Anticommuting sets for a compass model on an infinite decorated chain of three sites per cell

Each site has a spin ½ with Pauli matrices X, Y, Z, and a string is a product of these. H is the sum of h over all shifts of the site numbers by multiples of 3. Enclose the ground-state energy per cell, e₀, for
  (a) h = −X₁X₂ + 3Y₁Y₃ − Z₂Z₃ + 3X₂X₄ − Z₂Z₆ − Y₃Y₅
  (b) h = Z₁Z₂ + X₁X₃ + 2Y₂Y₃ + Z₂Z₄ + 2X₂X₆ + Y₃Y₅
  (c) h = 3Y₁Y₂ + 2X₁X₃ − Y₂Y₃ − Z₂Z₄ + 2Z₂Z₆ − X₃X₅

Bounds are rounded outwards (lower ones down, upper ones up). Percentages come from the rounded numbers as printed.

(a) Giving each term its own lowest eigenvalue, e₀ ≥ −10. After averaging the state over shifts, a string and its shifts have the same mean. These terms anticommute:
  X₁X₂ with Y₁Y₃, Z₂Z₃, Z₂Z₆
  Y₁Y₃ with Z₂Z₃
  Z₂Z₃ with X₂X₄, Y₃Y₅
  X₂X₄ with Z₂Z₆, Y₄Y₆
  Z₂Z₆ with Y₄Y₆, Y₆Y₈
  Y₃Y₅ with X₄X₅, Z₅Z₆, X₅X₇, Z₅Z₉
A sum Σ aP of mutually anticommuting strings squares to Σ a², so it is at least −√(Σ a²). Splitting the terms into such groups,
  3X₂X₄ − Z₂Z₆ + 3Y₄Y₆ ≥ −√(9 + 1 + 9) = −√19
  −X₄X₅ − Y₃Y₅ − Z₅Z₆ ≥ −√(1 + 1 + 1) = −√3
and e₀ ≥ −√3 − √19 ≥ −6.0910.

Putting a = ⟨P⟩ gives Σ⟨P⟩² ≤ 1 on any such set. These inequalities can be added with weights, even where the sets overlap. The weighted sets
  1 × {X₁X₂, Y₁Y₃, Z₂Z₃}
  2 × {X₂X₄, Z₂Z₆, Y₄Y₆}
  1 × {Y₃Y₅, Z₅Z₆, X₅X₇}
add up to ⟨X₁X₂⟩² + 3⟨Y₁Y₃⟩² + 2⟨Z₂Z₃⟩² + 3⟨X₂X₄⟩² + 2⟨Z₂Z₆⟩² + ⟨Y₃Y₅⟩² ≤ 4. By Cauchy–Schwarz, with each squared coupling divided by its coefficient in that sum,
  ⟨h⟩² ≤ 4·(1 + 9/3 + 1/2 + 9/3 + 1/2 + 1) = 36,
so e₀ ≥ −6.

For an upper bound, take these blocks side by side (unnormalized, with Z = 1 on ↑), repeated every six sites:
  6|↑↑↑⟩ − 2|↑↑↓⟩ + 6|↑↓↑⟩ + 2|↑↓↓⟩ − 4|↓↑↑⟩ + |↓↑↓⟩ − 4|↓↓↑⟩ − |↓↓↓⟩ on sites 2, 4 and 6, with ⟨X₂⟩ = −52/57, ⟨Y₂⟩ = ⟨Y₆⟩ = 0, ⟨Z₂⟩ = 23/57, ⟨X₄⟩ = ⟨Z₆⟩ = 47/57, ⟨X₂X₄⟩ = −44/57, ⟨Z₂Z₆⟩ = 17/57, ⟨Y₄Y₆⟩ = −32/57
  7|↑↑↑⟩ + 2|↑↑↓⟩ − 6|↑↓↑⟩ + 3|↑↓↓⟩ + 4|↓↑↑⟩ + |↓↑↓⟩ − 4|↓↓↑⟩ + |↓↓↓⟩ on sites 5, 7 and 9, with ⟨X₅⟩ = 19/22, ⟨Y₅⟩ = ⟨Y₉⟩ = 0, ⟨Z₅⟩ = 16/33, ⟨X₇⟩ = −17/22, ⟨Z₉⟩ = 17/22, ⟨X₅X₇⟩ = −47/66, ⟨Z₅Z₉⟩ = 7/22, ⟨Y₇Y₉⟩ = −41/66
A term's mean is the product of its parts' means in the blocks. The terms of h and of its shift by 3 give e₀ ≤ [−(−17/22)·(−52/57) + 3·(−41/66) − (23/57)·(17/22) + 3·(−44/57) − 17/57 − (47/57)·(19/22) + 3·(−32/57) − (16/33)·(47/57) + 3·(−47/66) − 7/22]/2 ≤ −5.3725.

Hence −6 ≤ e₀ ≤ −5.3725, a gap of 12% of the trial energy's depth below the spectrum's mean (at 0). A ring of 12 sites gives −5.567 (uncertified).

(b) Term by term, e₀ ≥ −8. These terms anticommute:
  Z₁Z₂ with X₁X₃, Y₂Y₃, X₂X₆
  X₁X₃ with Y₂Y₃, Y₃Y₅
  Y₂Y₃ with Z₂Z₄, X₂X₆
  Z₂Z₄ with X₂X₆, X₄X₆
  X₂X₆ with Y₅Y₆, Y₆Y₈
  Y₃Y₅ with Z₄Z₅, Z₅Z₇, X₅X₉
Grouping the terms,
  X₁X₃ + Y₃Y₅ ≥ −√(1 + 1) = −√2
  2Y₂Y₃ + Z₂Z₄ + 2X₂X₆ ≥ −√(4 + 1 + 4) = −3
  Z₁Z₂ ≥ −1
and e₀ ≥ −4 − √2 ≥ −5.4143.

The weighted sets
  2 × {Z₁Z₂, X₁X₃, Y₂Y₃}
  1 × {Z₁Z₂, Y₂Y₃, X₂X₆}
  1 × {Y₂Y₃, Z₂Z₄, X₂X₆}
  2 × {Y₃Y₅, Z₅Z₇, X₅X₉}
add up to 3⟨Z₁Z₂⟩² + 2⟨X₁X₃⟩² + 4⟨Y₂Y₃⟩² + 3⟨Z₂Z₄⟩² + 4⟨X₂X₆⟩² + 2⟨Y₃Y₅⟩² ≤ 6. By Cauchy–Schwarz,
  ⟨h⟩² ≤ 6·(1/3 + 1/2 + 4/4 + 1/3 + 4/4 + 1/2) = 22,
so e₀ ≥ −√22 ≥ −4.6905.

For an upper bound, take the state, repeated every three sites:
  −2i|↑↑↑⟩ − 4|↑↑↓⟩ + |↑↓↑⟩ + 6|↓↑↑⟩ − 5i|↓↑↓⟩ + i|↓↓↑⟩ − |↓↓↓⟩ on sites 2, 4 and 6, with ⟨Y₂⟩ = 11/14, ⟨Z₂⟩ = −1/2, ⟨Z₄⟩ = 13/14, ⟨Y₆⟩ = −37/42, ⟨X₂X₆⟩ = ⟨X₄X₆⟩ = −5/14, ⟨Z₂Z₄⟩ = −10/21
This gives ⟨h⟩ = (13/14)·(−1/2) − 5/14 + 2·(11/14)·(−37/42) − 10/21 + 2·(−5/14) + (−37/42)·(11/14) = −601/147 ≤ −4.0884.

Hence −4.6905 ≤ e₀ ≤ −4.0884, a gap of 15% of the trial energy's depth below the spectrum's mean (at 0). A ring of 12 sites gives −4.163.

(c) Term by term, e₀ ≥ −10. These terms anticommute:
  Y₁Y₂ with X₁X₃, Z₂Z₄, Z₂Z₆
  X₁X₃ with Y₂Y₃
  Y₂Y₃ with Z₂Z₄, Z₂Z₆, X₃X₅
  Z₂Z₄ with Y₄Y₅, X₄X₆
  Z₂Z₆ with X₄X₆, Y₅Y₆, X₆X₈
  X₃X₅ with Y₄Y₅, Y₅Y₆, Z₅Z₇, Z₅Z₉
Grouping the terms,
  −Z₂Z₄ + 3Y₄Y₅ + 2X₄X₆ ≥ −√(1 + 9 + 4) = −√14
  2Z₂Z₆ − Y₅Y₆ − X₆X₈ ≥ −√(4 + 1 + 1) = −√6
and e₀ ≥ −√6 − √14 ≥ −6.1912.

The weighted sets
  3 × {Z₂Z₄, Y₄Y₅, X₄X₆}
  2 × {Z₂Z₆, X₄X₆, Y₅Y₆}
  3 × {X₃X₅, Y₄Y₅, Z₅Z₉}
add up to 6⟨Y₁Y₂⟩² + 5⟨X₁X₃⟩² + 2⟨Y₂Y₃⟩² + 3⟨Z₂Z₄⟩² + 5⟨Z₂Z₆⟩² + 3⟨X₃X₅⟩² ≤ 8. By Cauchy–Schwarz,
  ⟨h⟩² ≤ 8·(9/6 + 4/5 + 1/2 + 1/3 + 4/5 + 1/3) = 512/15,
so e₀ ≥ −16√30/15 ≥ −5.8424.

For an upper bound, take these blocks side by side, repeated every six sites:
  3|↑↑↓⟩ + 3|↑↓↑⟩ − 7|↓↑↑⟩ + |↓↓↓⟩ on sites 1, 2 and 3, with ⟨Z₁⟩ = −8/17, ⟨X₂⟩ = ⟨X₃⟩ = 0, ⟨Z₂⟩ = ⟨Z₃⟩ = 12/17, ⟨X₁X₃⟩ = −9/17, ⟨Y₁Y₂⟩ = −12/17, ⟨Y₂Y₃⟩ = 8/17
  |↑↑↑⟩ − 7|↑↓↓⟩ + 3|↓↑↓⟩ + 3|↓↓↑⟩ on sites 4, 5 and 6, with ⟨Z₄⟩ = ⟨Y₅Y₆⟩ = 8/17, ⟨X₅⟩ = ⟨X₆⟩ = 0, ⟨Z₅⟩ = ⟨Z₆⟩ = ⟨Y₄Y₅⟩ = −12/17, ⟨X₄X₆⟩ = −9/17
The terms of h and of its shift by 3 give e₀ ≤ [3·(−12/17) + 2·(−9/17) − 8/17 − (12/17)·(8/17) + 2·(12/17)·(−12/17) + 3·(−12/17) + 2·(−9/17) − 8/17 − (−12/17)·(−8/17) + 2·(−12/17)·(12/17)]/2 = −1438/289 ≤ −4.9757.

Hence −5.8424 ≤ e₀ ≤ −4.9757, a gap of 17% of the trial energy's depth below the spectrum's mean (at 0). A ring of 12 sites gives −5.360.